Limits on short-range order in an alloy on the ABC-stacked kagome lattice

The infinite ABC-stacked kagome lattice has sites (3,0,0), (1,1,0), (0,1,1), repeated with periods (2,0,1), (0,2,−1) and (−2,2,1), with metric R² = x² + xy + y² + 4z². A fraction θ of the sites hold solute atoms (n = 1), and the rest host atoms (n = 0). Each symmetry class of pairs has a mean P = ⟨nᵢnⱼ⟩ and a Warren–Cowley parameter α = (P − θ²)/(θ − θ²).

class | R² | example | pairs per site
1 | 3 | (3,0,0) to (1,1,0) | 2
2 | 5 | (1,1,0) to (0,1,1) | 2
3 | 8 | (−2,1,0) to (0,1,1) | 2

Bound α₃ from both sides, over all arrangements with (θ, α₁, α₂) = (1/2, 0.5, 0), (1/2, 0.05, 0.35) or (1/4, 0, 0.4).

An inequality that holds in every state of a small cluster can be averaged over all the cluster's symmetry images. That makes it a linear constraint on the moments (θ, P₁, P₂, P₃) in any configuration, periodic or not. Below, a, b, c, … are the values on a cluster's sites, in order, and brackets give the classes of their pairs. Coexisting domains of periodic structures attain any weighted mean of their moments.

For (1/2, 0.5, 0), P = (1 + α)/4.
On the equilateral triangle a (2,−1,0), b (3,0,0), c (1,1,0) [all pairs in class 1], the integer N = a+b+c has ⟨N⟩ = 3θ and ⟨N²⟩ = 3θ + 6P₁, so (N−1)(N−2) ≥ 0 gives L₁ = 1 − 3θ + 3P₁ ≥ 0.
P₁ = (3θ + L₁ − 1)/3 ≥ 1/6, so α₁ ≥ −1/3. Let I be solute atoms only where x ≡ 0 mod 2 (3-site cell, space group C2/m), with moments (1/3, 0, 0, 1/3). Let II be host atoms only where y ≡ 0 mod 2 (3-site cell, space group C2/m), with moments (2/3, 1/3, 1/3, 2/3). The mixture (1/2) I + (1/2) II attains it.
On (3,0,0), (1,1,0) [in class 1], L₂ = ⟨a(1−b)⟩ = θ − P₁ ≥ 0.
P₁ = θ − L₂ ≤ 1/2, so α₁ ≤ 1. Let III be the pure host, with moments (0, 0, 0, 0). Let IV be the pure solute, with moments (1, 1, 1, 1). The mixture (1/2) III + (1/2) IV attains it.

Now fix α₁ = 0.5, so that P₁ = 3/8.
On the triangle a (1,1,0), b (0,1,1), c (1,2,1) [bc in class 1; ab, ac in 2], (a+b+c−1)(a+b+c−2) ≥ 0 gives L₃ = 1 − 3θ + P₁ + 2P₂ ≥ 0.
P₂ = (3θ + L₃ − 1 − P₁)/2 ≥ 1/16, so α₂ ≥ −3/4. Let V be solute atoms only where z ≡ 0 mod 2 (6-site cell, space group R-3m), with moments (1/2, 1/2, 0, 0). The mixture (3/16) I + (5/8) V + (3/16) II attains it.
On the sites of L₃, (b+c−a)(b+c−a−1) ≥ 0 gives L₄ = θ + P₁ − 2P₂ ≥ 0.
P₂ = (θ + P₁ − L₄)/2 ≤ 7/16, so α₂ ≤ 3/4. Let VI be solute atoms only where y ≡ 1 mod 4 (6-site cell, space group P2/c), with moments (1/3, 0, 1/6, 1/6). The mixture (1/4) III + (3/8) VI + (3/8) IV attains it.

Now fix α₂ = 0, so that P₁ = 3/8 and P₂ = 1/4.
On (2,−1,0), (1,1,0), (0,1,1) [ab in 1; bc in 2; ac in 3], (a−b+c)(a−b+c−1) ≥ 0 gives L₅ = θ − P₁ − P₂ + P₃ ≥ 0.
P₃ = P₁ + P₂ + L₅ − θ ≥ 1/8, so α₃ ≥ −1/2. Let VII be solute atoms only where x + z ≡ 0 mod 2 (6-site cell, space group C2/m), with moments (1/2, 1/6, 1/3, 0). The mixture (1/8) III + (3/8) VII + (3/8) V + (1/8) IV attains it.
On the sites of L₅, (b+c−a)(b+c−a−1) ≥ 0 gives L₆ = θ − P₁ + P₂ − P₃ ≥ 0.
P₃ = θ − P₁ + P₂ − L₆ ≤ 3/8, so α₃ ≤ 1/2. The mixture (1/4) III + (1/4) V + (3/8) II + (1/8) IV attains it. These bounds on α₃ span 50% of a lone pair's range, −1 to 1.

For (1/2, 0.05, 0.35), P = (1 + α)/4, so P₁ = 21/80 and P₂ = 27/80.
P₃ = P₁ + P₂ + L₅ − θ ≥ 1/10, so α₃ ≥ −3/5. The mixture (1/10) III + (57/80) VII + (7/80) V + (1/10) IV attains it.
On the sites of L₅, (a+b−c)(a+b−c−1) ≥ 0 gives L₇ = θ + P₁ − P₂ − P₃ ≥ 0.
P₃ = θ + P₁ − P₂ − L₇ ≤ 17/40, so α₃ ≤ 7/10. The mixture (9/80) III + (9/20) VI + (21/80) II + (7/40) IV attains it. These bounds on α₃ span 65% of a lone pair's range, −1 to 1.

For (1/4, 0, 0.4), P = (1 + 3α)/16, so P₁ = 1/16 and P₂ = 11/80.
Trivially P₃ ≥ 0, so α₃ ≥ −1/3. Let VIII be solute atoms only at (0,1,−2), (1,0,−1), (1,1,0), (0,1,1), (1,0,2), with periods (2,2,0), (−2,4,0), (0,2,5) (15-site cell, space group C2), with moments (1/3, 0, 1/6, 0). The mixture (2/5) III + (3/10) VIII + (21/80) VII + (3/80) V attains it.
P₃ = θ + P₁ − P₂ − L₇ ≤ 7/40, so α₃ ≤ 3/5. The mixture (33/80) III + (9/20) VI + (9/80) II + (1/40) IV attains it. These bounds on α₃ span 70% of a lone pair's range, −1/3 to 1.

The searches whose results were kept took under 0.01 s, with candidate clusters and inequalities already listed.